The spectral gap from a supersymmetric partner

(a) On the line let W = x³/2 + x/4 and H₋ = −d²/dx² + W² − W′. Its gap Δ is the slowest relaxation rate of the diffusion dX = −2W(X)dt + √2·dB. Bound Δ.
(b) As in (a), with W = x³/2 + 2x.

Bounds are rounded outwards (lower ones down, upper ones up). Percentages come from the rounded numbers as printed.

(a) With Q = d/dx + W, H₋ = Q†Q annihilates the normalizable exp(−∫W). QQ† has the same spectrum without that zero, so Δ is the lowest level of H = QQ† = −d²/dx² + V, with V = W² + W′. V and its ground state are even, so only x > 0 is written. For x > 0, V = x⁶/4 + x⁴/4 + 25x²/16 + 1/4.

As H = H₋ + 2W′ and
  2W′ − 1/2 = 3x² ≥ 0
the Bakry–Émery bound is Δ ≥ 1/2 = 0.5.

For real w(x), integrating ‖ψ′ + wψ‖² by parts gives H = A†A + U, with A = d/dx + w and U = V + w′ − w² (w(0) = 0 leaves no boundary term). As A†A ≥ 0, Δ ≥ inf U, and a number lies under U if the difference can be written with no negative term.

With w = ax, U = x⁶/4 + x⁴/4 + (25/16 − a²)x² + a + 1/4, and inf U is largest near a = 1.36. For w = 4x/3,
  w′ = 4/3 and w² = 16x²/9
  U = x⁶/4 + x⁴/4 − 31x²/144 + 19/12
  U − 83/54 = x⁶/4 + x⁴/4 − 31x²/144 + 5/108 = (x² − 1/3)²(x²/4 + 5/12) + 5x²/144 ≥ 0
so Δ ≥ 83/54 > 1.537.

No orthogonality is needed for an upper bound on the partner. The state ψ = e^(−ax²/2) has ⟨xⁿ⁺²⟩/⟨xⁿ⟩ = (n + 1)/(2a), and kinetic energy a/2. So ⟨H⟩ = a/2 + 15/(32a³) + 3/(16a²) + 25/(32a) + 1/4, which has a minimum near a = 1.72, and a = 5/3 gives Δ ≤ 5/6 + 81/800 + 27/400 + 15/32 + 1/4 = 413/240 < 1.721.

So 1.537 ≤ Δ ≤ 1.721, a gap of 11% of Δ itself. Numerically (uncertified) Δ ≈ 1.7053. On the same scale the lower bounds 0.500 and 1.537 miss it by 71% and 9.9%, and the upper by 0.92%.

(b) For x > 0, V = x⁶/4 + 2x⁴ + 11x²/2 + 2.

As H = H₋ + 2W′ and
  2W′ − 4 = 3x² ≥ 0
the Bakry–Émery bound is Δ ≥ 4.

With w = ax, U = x⁶/4 + 2x⁴ + (11/2 − a²)x² + a + 2, and inf U is largest near a = 2.52. For w = 5x/2,
  w′ = 5/2 and w² = 25x²/4
  U = x⁶/4 + 2x⁴ − 3x²/4 + 9/2
  U − 177/40 = x⁶/4 + 2x⁴ − 3x²/4 + 3/40 = (15/8)(x² − 1/5)² + x⁶/4 + x⁴/8 ≥ 0
so Δ ≥ 177/40 = 4.425.

The state ψ = e^(−ax²/2) has ⟨xⁿ⁺²⟩/⟨xⁿ⟩ = (n + 1)/(2a), and kinetic energy a/2. So ⟨H⟩ = a/2 + 15/(32a³) + 3/(2a²) + 11/(4a) + 2, which has a minimum near a = 2.82, and a = 11/4 gives Δ ≤ 11/8 + 30/1331 + 24/121 + 1 + 2 = 48937/10648 < 4.596.

So 4.425 ≤ Δ ≤ 4.596, a gap of 3.7% of Δ itself. Numerically (uncertified) Δ ≈ 4.5887. On the same scale the lower bounds 4.000 and 4.425 miss it by 13% and 3.6%, and the upper by 0.16%.